A donor in a prolate valley and a parabolic well

The masses along x, y and z are 1, 1 and 2. In effective atomic units H = ½p_x² + ½p_y² + 0.25p_z² + 0.0025z² − 1/r. Enclose E, the second level with L_z = m = 2 and even parity under z → −z, in the 3D continuum.

Bounds are rounded outwards (lower ones down, upper ones up), and each ε up to which W ≥ 0 is proved is rounded down. Gaps and percentages come from the printed numbers.

Without the attraction the spectrum starts at E₀ = 0.025, the zero-point energy of the well.

Lowering every inverse mass to 0.5 and dropping the harmonic term leaves a Coulomb level with n = 4, so E ≥ −1/(2·0.5·4²) ≥ −0.06250.

To prove E ≥ ε, show that H − ε has at most one negative eigenvalue. For a share t of the kinetic energy, write H − ε = [t(p² + λ²)/2 − 1/r] + W. The bracket is diagonal in the Sturmians, which are Coulomb functions with the common exponent λ and ⟨1/r⟩ = 1. Its entries are tλn − 1, with n = radial nodes + ℓ + 1, so only the first few are negative. W is a sum of squares ‖Xψ‖². Projecting each Xψ on a few Sturmians can only lower it, and leaves a finite matrix (Bazley–Fox).

Take t = 0.5, λ = 0.37 and ε = −0.03423, so that W = 0.25(p_x² + p_y²) + 0.0025z² + 0.000005. Drop the last term, which is positive. Let c₁ to c₈ be ψ's coefficients on (nℓ) = 3d, 4d, 5d, 5g, 6d, 6g, 7d, 7g. The bracket is nonnegative on all others, and on these it gives
  −0.445c₁² − 0.26c₂² − 0.075c₃² − 0.075c₄² + 0.11c₅² + 0.11c₆² + 0.295c₇² + 0.295c₈².
Projected on n ≤ 5, the term in p_x² + p_y² adds
  0.2343(c₁ + (17√6/114)c₂ − 0.1149c₃ + (25√7/266)c₄ − (2√14/133)c₅ + 0.07863c₆)²
  + 0.2483(c₂ + (9√14/119)c₃ − (√42/714)c₄ − (4√21/119)c₅ + 0.2153c₆)²
  + 0.1679(c₃ − (√3/54)c₄ + (√6/4)c₅ − (√30/54)c₆)²
  + 0.1028(c₄ + (√10/10)c₆)²
  + 0.09250(c₅)²
  + 0.09250(c₆)².
The term in z² adds
  0.2961(c₁ − (√6/2)c₂ + (√21/7)c₃ + (5√7/7)c₄ − (√14/28)c₅ − (√70/14)c₆)²
  + 0.4442(c₂ − (3√14/7)c₃ − (10√42/63)c₄ + (3√21/14)c₅ + 2.114c₆ − (√21/21)c₇ − (√2310/63)c₈)².
The sum has the diagonal 0.0854, 0.908, 1.39, 1.57, 0.706, 2.32, 0.316, 0.554. Eliminating c₈ down to c₁ gives the pivots 0.554, 0.306, 1.35, 0.329, 0.873, 0.188, −0.0072, 1.49. With only one negative pivot, E ≥ −0.03423.

Now every square is projected on n ≤ N + 1 and ℓ ≤ max ℓ + 1. The upper bound is Rayleigh–Ritz's on n ≤ N, with its own λ, and both are checked in interval arithmetic.
N | max ℓ | functions | λ | t | lower | upper | gap/binding | seconds, given λ
4 | 3 | 2 | 0.55 | 0.26 | −0.029 | 0.044 | 1.9 | 0.07
5 | 4 | 4 | 0.55 | 0.24 | −0.025 | 0.015 | 1.1 | 0.06
7 | 6 | 9 | 0.55 | 0.21 | −0.0184 | −0.001 | 0.46 | 0.06
9 | 8 | 16 | 0.55 | 0.19 | −0.0151 | −0.0076 | 0.20 | 0.06
12 | 11 | 30 | 0.55 | 0.19 | −0.01368 | −0.0104 | 0.087 | 0.06
16 | 15 | 56 | 0.8 | 0.1 | −0.01301 | −0.01232 | 0.018 | 0.07
22 | 19 | 108 | 0.8 | 0.1 | −0.012883 | −0.01275 | 0.0035 | 0.09
30 | 23 | 198 | 1 | 0.068 | −0.0128674 | −0.012841 | 7.0e-4 | 0.2
42 | 29 | 378 | 1.2 | 0.049 | −0.01286492 | −0.0128626 | 6.1e-5 | 0.5
57 | 37 | 684 | 1.5 | 0.032 | −0.012864740 | −0.012864652 | 2.3e-6 | 2
The binding energy obeys 0.037864652 ≤ E₀ − E ≤ 0.037864740, and relative gaps use its lower end. The earlier lower bounds fall short of the best upper one by 131% (heaviest mass) and 56% (the worked projection).

At N = 30 and ε = −0.0128674, W = 0.466(p_x² + p_y²) + 0.216|p_z − 0.1iz|² + 0.00034z² + 0.0004674. Without the term in p_x² + p_y², the bound is −0.33; without |p_z − 0.1iz|², the bound is −0.0218; without z², the bound is −0.0146.

Keeping only the lowest angular momenta, at N = 30 and the same λ, with t searched afresh:
max ℓ | its weight in ψ at N = 57 (uncertified) | lower | upper
2 | 0.5806 | −0.058 | 0.036
4 | 0.2200 | −0.037 | 0.008
6 | 0.1107 | −0.026 | −0.0029
8 | 0.0512 | −0.0174 | −0.0080
10 | 0.0221 | −0.01322 | −0.0105

At N = 30 and λ = 1, a small t leaves more Sturmians with tλn < 1, and a large t makes W ≥ 0 fail sooner:
t | 1/(tλ) | W ≥ 0 is proved up to ε = | lower
0.007 | 143 | 0.02115 | none found
0.02 | 50.0 | 0.01400 | none found
0.04 | 25.0 | 0.00300 | −0.0128668
0.068 | 14.7 | −0.01240 | −0.0128674
0.13 | 7.69 | −0.04650 | −0.0466

The best Ritz function's moments (uncertified) are ⟨1/r⟩ ≈ 0.0729, ⟨x² + y²⟩ ≈ 363, ⟨z²⟩ ≈ 4.71, ⟨p_x² + p_y²⟩ ≈ 0.0693 and ⟨p_z²⟩ ≈ 0.0543.

Other levels, bounded the same way:
sector | level | lower | upper | level − E ≥ | ≤
m = 0, even in z | 1 | −0.619613 | −0.619591 | −0.606749 | −0.606726
m = 1, even in z | 1 | −0.134902 | −0.134899 | −0.122038 | −0.122034
m = 2, even in z | 1 | −0.046378 | −0.046377 | −0.033514 | −0.033512

Varying the coefficient of z²:
coefficient of z² | E₀ | binding at least | at most
0.0004 | 0.01 | 0.036656 | 0.036657
0.0016 | 0.02 | 0.037545 | 0.037547
0.0025 | 0.025 | 0.037864 | 0.037865
0.0064 | 0.04 | 0.038481 | 0.038521